The second electron miniband of a nonpolar GaN/AlGaN superlattice with three layers in 3.8 nm

At zero in-plane momentum, an electron's envelope u(z) has H = −(d/dz) p (d/dz) + V, with p = (38.1/m) meV nm² for a relative mass m. These model layers repeat without end:

layer | material | d (nm) | V (meV) | m
1 | Al0.5Ga0.5N | 0.5 | 850 | 0.26
2 | GaN | 2.5 | 0 | 0.2
3 | Al0.1Ga0.9N | 0.8 | 160 | 0.21

Enclose miniband 2 for all Bloch vectors, in meV.

All bounds are rounded outwards (lower ones down, upper ones up). Widths, gaps and percentages come from the printed bounds.

A free (Neumann) cut lets u jump, so it can only lower the levels. A hard (Dirichlet) one forces u = 0, and can only raise them. Neither leaves any dependence on the Bloch vector. Cutting all three interfaces leaves boxes with levels V + p(jπ/d)², from j = 0 if free and j = 1 if hard. Here p ≈ 146.54, 190.5, 181.43 and pπ²/d² ≈ 5785, 300.8, 2798. Rounded outwards, the free levels start 0, 160, 300 and the hard ones 301, 1204, 2708.

Each level is certified by a count. A layer's solution with end values u and w gives ⟨H − E⟩ = a(u² + w²) − 2buw, where q = √(|E − V|/p), a = pq cot qd and b = pq/sin qd (hyperbolic if E < V). Adding these forms gives an exact Schur complement, a cyclic matrix in which neighbouring interfaces couple by −b (the last by +b if u is antiperiodic). So the levels below E number Σ ⌊qd/π⌋, over layers with E > V, plus that matrix's negative pivots (Wittrick–Williams).

By Floquet theory the bottom of miniband 2 is the second antiperiodic level. At E = 349.1, with p and q unrounded in the later columns:

layer | E − V | q | qd | a | b
1 | −500.9 | 1.8488 | 0.924 | 372.161 | 255.152
2 | 349.1 | 1.3537 | 3.384 | 1041.629 | −1073.077
3 | 189.1 | 1.0209 | 0.817 | 173.964 | 254.109

From the interface before layer 1, the diagonal is 546.125, 1413.790, 1215.593 and the corner entry 254.109. These rounded entries have pivots 546, 1295, 0.18, of the same signs as the exact ones, so the count is 1 + 0 = 1 and the bottom is above 349.1.

The top of miniband 2 is the second periodic level. At E = 542.1:

layer | E − V | q | qd | a | b
1 | −307.9 | 1.4495 | 0.725 | 342.682 | 268.908
2 | 542.1 | 1.6869 | 4.217 | 173.523 | −365.213
3 | 382.1 | 1.4512 | 1.161 | 114.378 | 287.065

From the interface before layer 1, the diagonal is 457.060, 516.205, 287.901 and the corner entry −287.065. These rounded entries have pivots 457, 358, −0.055, of the same signs as the exact ones, so the count is 1 + 1 = 2 and the top is below 542.1.

Bisecting on the same count gives the levels for each choice of cut:

cut at | bottom ≥ | top ≤ | excess over the last row's width | time
every interface | 160 | 1204 | 441% | –
middle of layer 1 only | 349.0 | 544.5 | 1.3% | 39 ms on average
middle of layer 2 only | 151 | 602 | 134% | –
middle of layer 3 only | 346 | 633 | 49% | –
no cut | 349.17 | 542.08 | – | 39 ms

With no cut, the bottom is also at most 349.18 and the top at least 542.07, so the width lies in [192.89, 192.91]. Miniband 1 ends in [137.86, 137.87], so the gap below lies in [211.30, 211.32]. Miniband 3 starts in [760.24, 760.25], so the gap above lies in [218.16, 218.18].